Bounds on the charge dispersion of a superconducting island with Josephson energy 6 cos φ + 3 cos 2φ

A superconducting island has H = 4(n − g)² + V in units of its charging energy e²/2C, with V = 6 cos φ + 3 cos 2φ. The phase φ has period 2π, and n = −i d/dφ counts Cooper pairs, with no cut-off. The offset charge is g. V has local minima of −4.50 at φ ≈ ±2.09; a local maximum of −3.00 at φ = π; a local maximum of 9.00 at φ = 0. Bound the charge dispersion, Δ, which is the ground energy at g = ½ minus that at g = 0.

Bounds, including derived ones, are rounded outwards (lower ones down, upper ones up). The relative width of Δ's interval comes from the printed numbers.

Gauging g away makes ψ periodic at g = 0 and antiperiodic at g = ½. Let E₀ be the lowest periodic level, and E₊ and E₋ the lowest even and odd antiperiodic ones, so that Δ = min(E₊, E₋) − E₀. In z = cos φ, V = 6z² + 6z − 3. Each of these states has the sign of a known function G, so μₜ = ∫zᵗ Gψ dφ are moments of a positive measure (Handy and Bessis). Write (H − E)Gh = GR, with primes for d/dz. Then ∫GRψ = 0 for h = zᵗ is their recursion, and their Hankel minors are nonnegative.
For E₀, with G = 1 and μ₀ = 1:
  R = (4z² − 4)h″ + 4zh′ + (6z² + 6z − 3 − E)h
  6μₜ₊₂ + 6μₜ₊₁ + [(4t² − 3) − E]μₜ − 4t(t − 1)μₜ₋₂ = 0
  μ₂ = (3 + E − 6μ₁)/6
  μ₃ = (−3 − E + 5μ₁ + Eμ₁)/6
  μ₄ = (27 − 4E + E² + 48μ₁ − 12Eμ₁)/36
  μ₂ − μ₁² = (3 + E − 6μ₁ − 6μ₁²)/6 ≥ 0
For E₊, with G = cos(φ/2) and μ₀ = 1:
  R = (4z² − 4)h″ + (8z − 4)h′ + (6z² + 6z − 2 − E)h
  6μₜ₊₂ + 6μₜ₊₁ + [2(2t² + 2t − 1) − E]μₜ − 4tμₜ₋₁ − 4t(t − 1)μₜ₋₂ = 0
  μ₂ = (2 + E − 6μ₁)/6
  μ₃ = (2 − E + Eμ₁)/6
  μ₄ = (−8 − 14E + E² + 180μ₁ − 12Eμ₁)/36
  μ₂ − μ₁² = (2 + E − 6μ₁ − 6μ₁²)/6 ≥ 0
For E₋, with G = sin(φ/2) and μ₀ = 1:
  R = (4z² − 4)h″ + (8z + 4)h′ + (6z² + 6z − 2 − E)h
  6μₜ₊₂ + 6μₜ₊₁ + [2(2t² + 2t − 1) − E]μₜ + 4tμₜ₋₁ − 4t(t − 1)μₜ₋₂ = 0
  μ₂ = (2 + E − 6μ₁)/6
  μ₃ = (−6 − E + Eμ₁)/6
  μ₄ = (40 − 14E + E² + 84μ₁ − 12Eμ₁)/36
  μ₂ − μ₁² = (2 + E − 6μ₁ − 6μ₁²)/6 ≥ 0

An h with R > 0 contradicts this, and so excludes E. For G = 1 and E = −2.335,
  h = z⁶ − 200z⁵ − 100z⁴ + 3600z³ − 2200z² − 21650z + 26430
  h′ = 6z⁵ − 1000z⁴ − 400z³ + 10800z² − 4400z − 21650
  h″ = 30z⁴ − 4000z³ − 1200z² + 21600z − 4400
  R = 6z⁸ − 1194z⁷ − 1656.665z⁶ + 1133z⁵ + 1946.5z⁴ + 106z³ − 257z² − 22.75z + 24.05
R is positive for −1 < z < 1, with minimum 12 at z ≈ 0.249. As h > 0 too, the local energy E + R/h exceeds E, and E₀ > −2.335 (Barta).
For G = 1 and E = −2.331,
  h = −z⁶ + 200z⁵ + 100z⁴ − 3600z³ + 2200z² + 21670z − 26400
  h′ = −6z⁵ + 1000z⁴ + 400z³ − 10800z² + 4400z + 21670
  h″ = −30z⁴ + 4000z³ + 1200z² − 21600z + 4400
  R = −6z⁸ + 1194z⁷ + 1656.669z⁶ − 1133.8z⁵ − 1946.9z⁴ + 28.4z³ + 548.2z² + 182.77z + 61.6
R is positive for −1 < z < 1, with minimum 8.3 at z ≈ −0.778. Here h < 0, so the local energy E + R/h is below E, and E₀ < −2.331.
For G = sin(φ/2) and E = −2.26,
  h = z⁴ + 5z³ − 14z² − 32.7z + 84.4
  h′ = 4z³ + 15z² − 28z − 32.7
  h″ = 12z² + 30z − 28
  R = 6z⁶ + 36z⁵ + 26.26z⁴ − 22.9z³ − 17.44z² + 4.298z + 3.144
R is positive for −1 < z < 1, with minimum 0.071 at z ≈ −0.546. Also h > 0, so E₋ > −2.26.
For G = sin(φ/2) and E = −2.23,
  h = −z⁴ − 6z³ + 18z² + 42.3z − 107
  h′ = −4z³ − 18z² + 36z + 42.3
  h″ = −12z² − 36z + 36
  R = −6z⁶ − 42z⁵ − 8.23z⁴ + 56.42z³ + 23.94z² − 5.871z + 0.59
R is positive for −1 < z < 1, with minimum 0.28 at z ≈ −0.869. Here h < 0, so the local energy E + R/h is below E, and E₋ < −2.23.
Together these prove 0.071 < E₋ − E₀ < 0.105. The table has the best bounds found as more moments are used, each with an exactly checked h. Diagonalization guides the search for E.

moments up to | E₀ | E₊ | E₋ | Δ | seconds
z⁴ | [−3.2, −1.3] | [0.5, 2.9] | [−2.60, −1.99] | ≤ 1.21 | 0.1
z⁶ | [−2.366, −2.299] | [1.304, 1.363] | [−2.256, −2.235] | [0.043, 0.131] | 0.1
z⁸ | [−2.33344, −2.33254] | [1.33812, 1.33875] | [−2.24783, −2.24757] | [0.08471, 0.08587] | 0.1
z¹⁰ | [−2.3329925, −2.3329862] | [1.3383898, 1.3383935] | [−2.2476813, −2.2476795] | [0.0853049, 0.0853130] | 0.2

The last interval for Δ has a width of 9.5×10⁻⁵ times its midpoint. At g = ½ the ground state is odd about φ = 0 in this gauge, and the first excitation energy lies in [3.5860693, 3.5860748].

The same method gives Δ as the capacitance is scaled, with V and the unit of energy kept.

factor | Δ
0.5 | [0.49982, 0.50012]
1 | [0.0853049, 0.0853130]
2 | [0.00843235, 0.00843268]
3 | [0.00158451, 0.00158545]